Delsarte–Yudin bounds for 35 axes on ℝP³ with the frame potential (1 − r²)^(5/2)

N = 35 undirected axes in ℝ⁴ act as classical particles. Two at an angle θ have the distance r = sin θ. (As unit quaternions they are orientations of a rigid body, and θ is half the rotation angle.) The energy E sums (1 − r²)^(5/2) over all 595 pairs, and E₀ is its minimum. Particles may coincide.

Bounds are rounded outwards (lower ones down, upper ones up). Gaps and the slack on the trial come from the printed bounds, and shares of the slack are rounded so that they add up.

With t = cos²θ, a pair has f(t) = t^(5/2). The zonal polynomials of ℝP³ are P₁ = (4t − 1)/3, P₂ = (16t² − 12t + 1)/5, P₃ = (64t³ − 80t² + 24t − 1)/7, P₄ = (256t⁴ − 448t³ + 240t² − 40t + 1)/9, P₅ = (1024t⁵ − 2304t⁴ + 1792t³ − 560t² + 60t − 1)/11, … By the addition theorem, each structure factor S_k = 1 + (2/35) Σ_pairs P_k(t) is a sum of squares. For h = Σ c_k P_k,
E = 612.5 c₀ − 17.5 h(1) + Σ_pairs (f − h) + 17.5 Σ_(k≥1) c_k S_k,
so E₀ ≥ 612.5 c₀ − 17.5 h(1) if h ≤ f and c₁, c₂, … ≥ 0. Numerically f = 0.0970 + 0.485 P₁ + 0.367 P₂ + 0.0554 P₃ − 0.00611 P₄ + 0.00161 P₅ − 0.000592 P₆ + … The negative P₄ term rules out h = f.

Linear programs find h, and interval arithmetic proves h ≤ f. The dual optimum (uncertified) gives a particle w partners at each contact point t, and its first negative S_k shows the least degree worth trying next.
degree | t (w) with w ≥ 0.01 | f(t) | lower bound | next S_k ≤ −0.002 (k ≤ 20) | seconds
1 | 0.228 (34) | 0.025 | 14.7 | S₂ = −5.1 | 0.04
2 | 0 (16.2), 0.435 (17.8) | 0, 0.125 | 38.97 | S₃ = −2.4 | 0.05
3 | 0 (14.6), 0.375 (18.7), 1 (0.75) | 0, 0.086, 1 | 41.255 | S₅ = −0.80 | 0.05
5 | 0 (11.7), 0.045 (4), 0.388 (17.7), 1 (0.7) | 0, 0.0004, 0.094, 1 | 41.346 | – | 0.06

The best of 300 descents has, numerically, 7 kinds of site, with t from 3×10⁻⁵ to 0.812. Its S_k start 1.8×10⁻⁵, 2.9×10⁻⁵, 0.0032, 2.2, 0.18, 1.2. Its verified energy gives 41.346 ≤ E₀ ≤ 41.681. Random positions average 57.72, so the correlation energy (the amount that the upper bound saves) is 16.04. Relative to the correlation energy, the gap is 168% at degree 1, 17% at 2, 2.7% at 3 and 2.1% at 5.

A short certificate is exactly
h = 0.09607 + 0.4797 P₁ + 0.3619 P₂ + 0.0557 P₃ + 0.0066 P₅,
with h ≤ f proved on 17 subintervals. It has h(1) = 0.99997 against f(1) = 1, so E₀ ≥ 41.343. Its slack on the trial is 0.338. From unrounded values, the S_k supply 7.2% of that, including S₅ (6.2%). The table shares out the rest, assigning the trial's pairs to the nearest local minimum of f − h.
t | P₁, P₂, P₃, P₅ | f | h | pairs | share of slack
0 | −0.333, 0.2, −0.143, −0.091 | 0 | −0.00001 | 171 | 0.7%
0.044 | −0.275, 0.101, −0.013, 0.064 | 0.00041 | 0.00039 | 120 | 1.9%
0.388 | 0.184, −0.249, 0.001, −0.051 | 0.09377 | 0.09377 | 288 | 51.0%
1 | 1, 1, 1, 1 | 1.00000 | 0.99997 | 16 | 39.2%

The same h gives E₀ ≥ 0.048035N² − 0.499985N for every N.
N | lower | upper
33 | 35.810 | 36.114
34 | 38.528 | 38.848
35 | 41.343 | 41.681
36 | 44.253 | 44.589
37 | 47.260 | 47.630